Bound states of a waveguide junction with three leads

· · · · A · ↑
· · B · C D E
· F G H I · ↓
· J · K · · ·
← L · · · · ·

A to L are unit squares. Each arrow continues its row or column to infinity. With hard walls, bound the eigenvalues λₙ of −∇² below the continuum.

Bounds are rounded outwards (lower ones down, upper ones up). Gaps and binding energies come from the printed numbers.

The leads are 1 wide, so the continuum's edge is π² = 9.869604. Hersch's method gives each shared border its own number p, and adds p∫ψ² over that border to the energy on one side and −p∫ψ² on the other, which changes nothing in total. Each piece then separates into intervals with these Robin coefficients at their ends (∞ at walls), and λ₁ is at least the lowest piece's level. The table gives each interval's two coefficients and its ground state, with rounded constants and coordinates measured within the piece, and adds up the exact levels, each rounded down.

piece | x ends: ground state | y ends: ground state | level ≥
A | (∞, ∞): sin(πx) | (−2.1, ∞): sinh(2.03(1−y)) | 9.86 − 4.12 = 5.74
B | (∞, ∞): sin(πx) | (−2.1, ∞): sinh(2.03(1−y)) | 9.86 − 4.12 = 5.74
C | (∞, 2): sin(2.29x) | (−0.5, 2.1): sin(0.596(1−y) + 0.28) | 5.23 + 0.35 = 5.58
D | (−2, −0.1): cosh(2.07(1−x) − 0.048) | (∞, ∞): sin(πy) | −4.29 + 9.86 = 5.57
E | (0.1, ∞): sin(1.63(1−x)) | (2.05, 2.05): cos(1.74y − 0.87) | 2.66 + 3.01 = 5.67
F | (∞, −0.8): sin(0.759x) | (2, ∞): sin(2.29(1−y)) | 0.57 + 5.23 = 5.80
G | (0.8, −0.2): cos(0.604x − 0.92) | (∞, 2.1): sin(2.31y) | 0.36 + 5.33 = 5.69
H | (0.2, 0.1): cos(0.539x − 0.36) | (2.1, ∞): sin(2.31(1−y)) | 0.29 + 5.33 = 5.62
I | (−0.1, ∞): sin(1.50(1−x)) | (∞, 0.5): sin(1.84y) | 2.26 + 3.37 = 5.63
J | (∞, ∞): sin(πx) | (0.8, −2): cosh(2.03y + 0.42) | 9.86 − 4.13 = 5.73
K | (∞, ∞): sin(πx) | (∞, −2.1): sinh(2.03y) | 9.86 − 4.12 = 5.74
L | (2.05, ∞): sin(2.30(1−x)) | (∞, −0.8): sin(0.759y) | 5.28 + 0.57 = 5.85

The leads at E and L, with p = −2.05, have π² − 2.05² ≥ 5.66. So λ₁ ≥ 5.57.

Cutting off a lead 1.5 widths down with a Robin wall of coefficient κ leaves a tail that costs at least its threshold minus κ². So λₙ is at least the smaller of that and the cut region's n-th level, which finite elements bound by Lehmann–Goerisch. The same functions, with tails that decay at the rate κ, give upper bounds. Binding is the edge minus the upper bound.

n | κ | lower | upper | binding/edge | gap/binding
1 | 1.699 | 6.98054 | 6.98073 | 29.3% | 0.0066%
2 | 1.502 | 7.61024 | 7.61053 | 22.9% | 0.013%
3 | 1.298 | 8.18172 | 8.18234 | 17.1% | 0.037%
4 | 0.9735 | 8.92137 | 8.92154 | 9.61% | 0.018%
5 | 0.6906 | 9.39222 | 9.39244 | 4.83% | 0.046%

Neumann cuts at the arrows' tails leave level 6 at or above 11.25, so exactly five levels lie below the edge. The maps give the trial probabilities in percent (uncertified), with the sign of ψ, or ± where both signs matter.

n = 1, with under 1% in the leads:
 ·  ·  ·  1  ·  ·
 ·  4  · 10  2  1
 5 26 33 12  ·  ·
 1  ·  5  ·  ·  ·
<1  ·  ·  ·  ·  ·

n = 2, with 7% in the leads:
  ·   ·   ·  +3   ·   ·
  ·  −2   · +25 +16 +21
 −5 −13  −2  +5   ·   ·
 −1   ·  <1   ·   ·   ·
 <1   ·   ·   ·   ·   ·

n = 3, with 16% in the leads:
  ·   ·   ·  −1   ·   ·
  ·  +2   · −12  ±6 +37
 +5  +8  −3  −8   ·   ·
 +2   ·  <1   ·   ·   ·
 <1   ·   ·   ·   ·   ·

n = 4, with 9% in the leads:
  ·   ·   ·  −2   ·   ·
  ·  <1   · −12  −3  +3
−13  ±4 +16  ±2   ·   ·
−15   ·  +5   ·   ·   ·
−16   ·   ·   ·   ·   ·

n = 5, with 25% in the leads:
  ·   ·   ·  −1   ·   ·
  ·  −2   ·  −5  −1  +1
 −4  −8 +10  +3   ·   ·
 +7   ·  +3   ·   ·   ·
+30   ·   ·   ·   ·   ·